Lowest level of a polyomino of 17 squares with free, hard and attractive walls

A B · C D
E F G H ·
I J K L ·
M N O P Q

In the union of these 17 unit squares, a particle has the energy ∫|∇ψ|² + ∮αψ², so that ∂ψ/∂n + αψ = 0 on the boundary. Here α = −1.5 along the top of CD; α = ∞ (hard, ψ = 0) along the left of AEIM, the right of HL and the right of D; and α = 0 (free, or Neumann) on every other wall. Bound the lowest eigenvalue λ, in the continuum, and decide its sign. Where is the coarse lower bound's slack?

Bounds are rounded outwards (lower ones down, upper ones up). Gaps come from the printed numbers.

Along a straight run of squares, the energy per unit probability is at least the lowest level of an interval with the same length and end coefficients.

direction | runs | length | α at the ends | level ≥
along x | AB, CD | 2 | 0, ∞ | 0.616
along x | EFGH, IJKL | 4 | ∞, ∞ | 0.616
along x | MNOPQ | 5 | 0, ∞ | 0.098
along y | AEIM, BFJN | 4 | 0, 0 | 0
along y | CHLP | 4 | −1.5, 0 | −2.251
along y | D | 1 | −1.5, 0 | −2.631
along y | GKO | 3 | 0, 0 | 0
along y | Q | 1 | 0, 0 | 0

No square's two runs are cheaper than P's, so slicing gives λ ≥ −2.153.

From above, try a piecewise bilinear ψ with these corner values:

0 0 0 7 5 0
0 0 0 1 0 0
0 0 0 0 0 ·
0 0 0 0 0 0
0 0 0 0 0 0

Summed over A to Q, ∫|∇ψ|² = (0 + 0 + 196 + 100 + 0 + 0 + 4 + 4 + 0 + 0 + 0 + 0 + 0 + 0 + 0 + 0 + 0)/6 = 152/3 and ∫ψ² = (0 + 0 + 478 + 100 + 0 + 0 + 4 + 4 + 0 + 0 + 0 + 0 + 0 + 0 + 0 + 0 + 0)/36 = 293/18. The integral of ψ² is 134/3 where α = −1.5. So λ ≤ −294/293 ≤ −1.003.

Hersch's method gives each shared edge its own number p, and adds p∫ψ² over that edge to the energy on one side and −p∫ψ² on the other, which changes nothing in total. Each square then separates into intervals with these Robin coefficients at their ends (α at walls), and λ is at least the lowest square's level. The table gives each interval's two coefficients and its ground state, with rounded constants and coordinates measured within the square, and adds up the exact levels, each rounded down.

square | x ends: ground state | y ends: ground state | level ≥
A | (∞, −1.4): sinh(1.14x) | (−0.2, 0): cosh(0.463(1−y)) | −1.301 − 0.215 = −1.516
B | (1.4, 0): cos(0.967(1−x)) | (−1.4, 0): cosh(1.54(1−y)) | 0.934 − 2.360 = −1.426
C | (0, 0.6): cos(0.705x) | (2.5, −1.5): sinh(1.46y + 0.67) | 0.497 − 2.126 = −1.629
D | (−0.6, ∞): sin(1.05(1−x)) | (0, −1.5): cosh(1.62y) | 1.108 − 2.631 = −1.523
E | (∞, −1.5): sinh(1.29x) | (0, 0.2): cos(0.433y) | −1.659 + 0.187 = −1.472
F | (1.5, −1.7): cosh(1.71x + 1.4) | (0.5, 1.4): cos(1.23y − 0.39) | −2.915 + 1.521 = −1.394
G | (1.7, −1.6): sinh(1.60x + 1.7) | (1.7, 0): cos(1.03(1−y)) | −2.547 + 1.055 = −1.492
H | (1.6, ∞): sin(2.20(1−x)) | (1.7, −2.5): cosh(2.51y + 0.83) | 4.838 − 6.282 = −1.444
I | (∞, −1.6): sinh(1.43x) | (0.6, 0): cos(0.705(1−y)) | −2.031 + 0.497 = −1.534
J | (1.6, −1.3): sinh(1.28x + 1.1) | (1.2, −0.5): sin(0.285y + 0.23) | −1.633 + 0.080 = −1.553
K | (1.3, 0.5): cos(1.21x − 0.82) | (1.4, −1.7): cosh(1.71y + 1.2) | 1.468 − 2.928 = −1.460
L | (−0.5, ∞): sin(1.17(1−x)) | (1.1, −1.7): cosh(1.72y + 0.75) | 1.358 − 2.973 = −1.615
M | (∞, −1.2): sinh(0.790x) | (0, −0.6): cosh(0.861y) | −0.625 − 0.742 = −1.367
N | (1.2, −0.4): sin(0.502x + 0.40) | (0, −1.2): cosh(1.37y) | 0.251 − 1.869 = −1.618
O | (0.4, 0.4): cos(0.866x − 0.43) | (0, −1.4): cosh(1.54y) | 0.749 − 2.360 = −1.611
P | (−0.4, 1): sin(0.408(1−x) + 0.39) | (0, −1.1): cosh(1.28y) | 0.166 − 1.647 = −1.481
Q | (−1, 0): cosh(1.20(1−x)) | (0, 0): 1 | −1.440

Hence λ ≥ −1.629, set by C. Subdividing tightens this. Each row below uses the optimal p on its grid for the lower bound, and Rayleigh–Ritz with piecewise biquadratic functions for the upper one. The best trial state's kinetic energy is 3.31. Graded parts grow as 1:3:5:… from both ends.

parts per side | numbers p | functions | lower | upper | gap/kinetic energy | time
1 | 23 | 74 | −1.603 | −1.419 | 5.6% | 6 ms
2 equal | 114 | 286 | −1.584 | −1.464 | 3.6% | 10 ms
4 graded | 500 | 1118 | −1.547 | −1.493 | 1.6% | 40 ms
8 graded | 2088 | 4414 | −1.527 | −1.503 | 0.73% | 0.1 s
16 graded | 8528 | 17534 | −1.5172 | −1.5074 | 0.30% | 0.8 s

The attraction pulls λ below zero, which the bilinear trial state is the first to prove.

With undivided squares, the best p makes all 17 levels equal, and their Lagrange multipliers act as probabilities. On the best trial state the 17 inequalities have a total slack of −1.5074 − (−1.603) ≈ 0.096. The shares, uncertified, are:

square | multiplier | trial probability | slack
C | 77.8% | 79.2% | 26.9%
D | 20.1% | 18.9% | 52.8%
H | 1.5% | 1.4% | 14.8%
G | 0.5% | 0.4% | 5.3%
the other 13 together | 0.1% | 0.1% | 0.2%